A wire network of eight cells at flux 1/6 per square

1 1 · 2 ·
3 4 · 2 2
5 6 7 7 2
8 8 · · ·

Equal digits mark the unit squares of one cell, and thin wires follow the cells' outlines. With f = 1/6 flux quanta per square, bound the lowest eigenvalue λ of (−i d/ds − a)², where a is the vector potential along a wire and junctions are Kirchhoff. In a superconductor, λ sets the Little–Parks shift of Tc.

Bounds are rounded outwards (lower ones down, upper ones up). Percentages come from the printed bounds.

From the picture's lower left corner, the junctions are at A(0, 3), B(1, 3), C(2, 3), D(0, 2), E(1, 2), F(2, 2), G(3, 2), H(0, 1), I(1, 1), J(2, 1), K(4, 1). A ring of length P whose flux is δ from an integer costs at least (2πδ/P)². Share out each wire's kinetic energy among rings:

cells enclosed | wires | P | flux | level | share | share×level ≥
2 | GK GK′ | 10 | 2/3 | π²/225 | 3/4 | 0.0328
1, 3 | AC AD BC BE DE | 8 | 1/2 | π²/64 | 1/4 | 0.0385
6, 7 | EF EI FG GK IJ JK | 8 | 1/2 | π²/64 | 1/4 | 0.0385
6, 8 | EF EI FJ HI HJ | 8 | 1/2 | π²/64 | 1/4 | 0.0385
3, 4, 5 | AB AD BC CF DH EF EI HI | 8 | 1/2 | π²/64 | 1/4 | 0.0385
4, 5, 6 | BC BE CF DE DH FJ HI IJ | 8 | 1/2 | π²/64 | 1/4 | 0.0385
2, 3, 5, 6, 7 | AB AD BE DH EF FG GK′ HI IJ JK | 18 | 3/2 | π²/324 | 1/4 | 0.0076
1, 3, 4, 5, 6, 8 | AC AD CF DH FJ HJ | 12 | 4/3 | π²/324 | 1/4 | 0.0076

No wire's shares may exceed 1 in all, and each wire collects share×level from every ring through it. The phase θ is for later.

wire | cells beside it | ℓ | θ = 2πf∫x dy | share used | cost per probability
AB | 1, 3 | 1 | 0 | 1/2 | 0.0385 + 0.0076 = 0.0461
AC | 1 | 4 | −2π/3 | 1/2 | 0.0385 + 0.0076 = 0.0461
AD | 3 | 1 | 0 | 1 | 0.0385 + 0.0385 + 0.0076 + 0.0076 = 0.0922
BC | 1, 4 | 1 | 0 | 3/4 | 0.0385 + 0.0385 + 0.0385 = 0.1155
BE | 3, 4 | 1 | −π/3 | 3/4 | 0.0385 + 0.0385 + 0.0076 = 0.0846
CF | 4 | 1 | −2π/3 | 3/4 | 0.0385 + 0.0385 + 0.0076 = 0.0846
DE | 3, 5 | 1 | 0 | 1/2 | 0.0385 + 0.0385 = 0.0770
DH | 5 | 1 | 0 | 1 | 0.0385 + 0.0385 + 0.0076 + 0.0076 = 0.0922
EF | 4, 6 | 1 | 0 | 1 | 0.0385 + 0.0385 + 0.0385 + 0.0076 = 0.1231
EI | 5, 6 | 1 | −π/3 | 3/4 | 0.0385 + 0.0385 + 0.0385 = 0.1155
FG | 7 | 1 | 0 | 1/2 | 0.0385 + 0.0076 = 0.0461
FJ | 6, 7 | 1 | −2π/3 | 3/4 | 0.0385 + 0.0385 + 0.0076 = 0.0846
GK | 2, 7 | 2 | −4π/3 | 1 | 0.0328 + 0.0385 = 0.0713
GK′ | 2 | 8 | −8π/3 | 1 | 0.0328 + 0.0076 = 0.0404
HI | 5, 8 | 1 | 0 | 1 | 0.0385 + 0.0385 + 0.0385 + 0.0076 = 0.1231
HJ | 8 | 4 | 2π/3 | 1/2 | 0.0385 + 0.0076 = 0.0461
IJ | 6, 8 | 1 | 0 | 3/4 | 0.0385 + 0.0385 + 0.0076 = 0.0846
JK | 7 | 2 | 0 | 1/2 | 0.0385 + 0.0076 = 0.0461

The cheapest wire bounds the whole, so λ ≥ 0.0404, set by GK′. From above, London's trial state has constant modulus. If its phase winds (0, 1, 0, 0, 0, 0, 0, 1) times around the cells, its loop currents 2πj obey Kirchhoff's equations, with lengths as resistances and winding − flux as the source:

6j₁ − j₃ − j₄ = −1/3
10j₂ − 2j₇ = 1 − 2/3
−j₁ + 4j₃ − j₄ − j₅ = −1/6
−j₁ − j₃ + 4j₄ − j₆ = −1/6
−j₃ + 4j₅ − j₆ − j₈ = −1/6
−j₄ − j₅ + 4j₆ − j₇ − j₈ = −1/6
−2j₂ − j₆ + 6j₇ = −1/3
−j₅ − j₆ + 6j₈ = 1 − 1/3

Thus j ≈ (−0.09260, 0.02093, −0.10984, −0.11243, −0.06768, −0.08060, −0.06201, 0.08640), and Σj×(right side) ≈ 0.17787. Times 4π², over the total length 33, this gives λ ≤ 0.2128. The windings (1, 1, 0, 0, 0, 0, 0, 1) give the next-lowest value, 0.2198.

Solving on each wire gives an exact count. The levels below k² number Σ⌊kℓ/π⌋ plus the negative pivots of the Hermitian matrix with diagonal Σ cot kℓ and off-diagonals −Σexp(iθ)/sin kℓ.

Here every kℓ is below π, so only the pivots count.

k | pivots, A to K | count
0.295 | 6.99, 8.18, 5.57, 7.75, 9.50, 9.62, 2.55, 5.12, 5.67, 4.84, 0.0011 | 0
0.2951 | 6.99, 8.18, 5.57, 7.75, 9.50, 9.61, 2.54, 5.12, 5.67, 4.84, −0.0042 | 1

The count gives 0.087025 ≤ λ ≤ 0.087085. The rings reach 46% of that upper bound, and London's exceeds it by 144%.

The three methods at this and other fields:

flux f | rings' bound, best shares | λ | London's bound | windings
1/16 | 0.0310 | 0.0445 to 0.0446 | 0.0452 | (0, 0, 0, 0, 0, 0, 0, 0)
1/8 | 0.0616 | 0.103 to 0.104 | 0.149 | (0, 1, 0, 0, 0, 0, 0, 0)
1/6 | 0.0408 | 0.087025 to 0.087085 | 0.213 | (0, 1, 0, 0, 0, 0, 0, 1)
3/16 | 0.0357 | 0.0792 to 0.0793 | 0.216 | (1, 1, 0, 0, 0, 0, 0, 1)
1/4 | 0.0548 | 0.0680 to 0.0681 | 0.216 | (1, 1, 0, 0, 0, 0, 1, 1)
3/8 | 0.0632 | 0.108 to 0.109 | 0.281 | (1, 1, 1, 0, 0, 0, 1, 1)
1/2 | 0.0371 | 0.0503 to 0.0504 | 0.201 | (1, 2, 0, 1, 1, 0, 1, 1)